O(3) quantum rotors on the two-leg ladder

Each site of the infinite two-leg ladder has a unit vector n with 3 components, whose squared angular momentum L² has levels l(l + 1). A site has 2 leg bonds and 1 rung bond.
H = ½ Σ L_i² − ½ Σ_leg n_i·n_j − ½ Σ_rung n_i·n_j.
Bound the ground-state energy per site, e.

Bounds are rounded outwards (lower ones down, upper ones up). Gaps come from the printed bounds.

Write the coupling as −¾n·γn, where the matrix γ has 1/3 on leg bonds and 1/3 on rung bonds. Then −1 ≤ γ ≤ 1, and dropping L² gives e ≥ −3/4. Next give each bond the share |γ_ij| of its ends' kinetic energy. Its ground state is rotation invariant, and there it is |γ_ij| times the pendulum L² − (3/2) cos θ, with cos θ = n_i·n_j, which is tridiagonal on the zonal harmonics C_l, since cos θ C_l = ((l + 1)C_(l+1) + l C_(l−1))/(2l + 1). Its off-diagonal entries are negative, so putting any positive numbers in place of the C_l bounds it by the least ratio of a row's value to its C_l. Successive ratios C_l/C_(l−1) = 0.224, 0.0955, 0.0561, 1, 1, … give at least −0.336. The shares add up to ½ per site, so e ≥ −0.168.

Completing a square gives L_i² ≥ div F_i − F_i² for any tangent field F_i. For a matrix B = b(γ), let F_i be the part of (Bn)_i tangent to the sphere, and s = n_i·(Bn)_i. Then L_i² ≥ 2(B_ii − s) + s² − (Bn)_i², and s² − 2s ≥ −1. What is left of H is a quadratic form in unit vectors, which its extreme eigenvalue bounds, so
e ≥ tr b − 1/2 − ½ max(b² + (3/2)γ),
with the trace taken per site and the maximum over −1 ≤ γ ≤ 1. Closed walks, with steps u = 1/3 and v = 1/3, give tr γ² = 2u² + v² = 1/3, tr γ⁴ = 6u⁴ + 12u²v² + v⁴ = 19/81 and tr γ⁶ = 20u⁶ + 90u⁴v² + 30u²v⁴ + v⁶ = 47/243, while tr γ = tr γ³ = tr γ⁵ = 0.
b = 1.273 − 0.589γ has tr b = 1.273 and b² + (3/2)γ = 1.620529 + 0.000406γ + 0.346921γ² ≤ 1.9679, so e ≥ −0.211.
b = 1.313 − 0.625γ − 0.186γ² has tr b = 1.251 and b² + (3/2)γ = 1.723969 − 0.14125γ − 0.097811γ² + 0.2325γ³ + 0.034596γ⁴ ≤ 1.7521, so e ≥ −0.126.
b = 1.296 − 0.579γ − 0.193γ² − 0.101γ³ has tr b ≈ 1.23167 and b² + (3/2)γ = 1.679616 − 0.000768γ − 0.165015γ² − 0.038298γ³ + 0.154207γ⁴ + 0.038986γ⁵ + 0.010201γ⁶ ≤ 1.6797, so e ≥ −0.109.
The spherical model's b = √(1.604 − (3/2)γ) has tr b ≥ 1.2037 by Gauss quadrature, so e ≥ −0.099.

From above, independent rotors with |ψ|² = exp(κ cos θ) have ⟨cos θ⟩ = m(κ) = coth κ − 1/κ and energy ¼κm − ¾m². No κ that was tried goes below 0. Let h = (3/2)γn. The Jastrow state |ψ|² = exp(½β Σ n·h) has, by parts, the energy (¼β − ½)⟨n·h⟩. Take β = 0.89. Given the neighbours, n·h has the mean |h|m(β|h|). As m(x)/x falls, |h| ≤ 3/2, and ⟨h²⟩ ≥ 3/4 by Griffiths' inequality, ⟨n·h⟩ ≥ ½m(1.335) ≥ 0.1998, and e ≤ −0.055. If |ψ|² is the distribution of the directions of correlated Gaussian vectors, the bound is only −0.046.

The table collects the lower bounds, by the degree of b. Gaps to −0.055 are relative to the best trial state's |e|, 0.055.
method | e ≥ | gap | seconds
single bonds | −0.168 | 205% | –
degree 1 | −0.211 | 284% | 0.008
degree 2 | −0.126 | 129% | 0.006
degree 3 | −0.109 | 98% | 0.01
degree 5 | −0.101 | 84% | 0.02
degree 8 | −0.099 | 80% | 0.04
square root | −0.099 | 80% | 0.2
So −0.099 ≤ e ≤ −0.055. Second-order perturbation theory gives −(1/4 + 1/2 × 1/4)/6 ≈ −0.063, which isn't excluded. Spin waves give −3/4 + 1.145 ≈ 0.40, above a trial state.

With N components, the coupling scaled as N(N − 1), and the better lower bound's gap relative to the size of the upper bound:
N | factor | e ≥ (bonds) | e ≥ (square root) | e ≤ | state | gap
2 | 1/3 | −0.0571 | −0.0439 | −0.0187 | Jastrow | 135%
5 | 10/3 | −0.550 | −0.271 | −0.181 | Jastrow | 50%
9 | 12 | −1.944 | −0.873 | −0.690 | Gaussian | 27%
16 | 40 | −6.45 | −2.75 | −2.41 | Gaussian | 14%
32 | 496/3 | −26.42 | −10.99 | −10.29 | Gaussian | 6.8%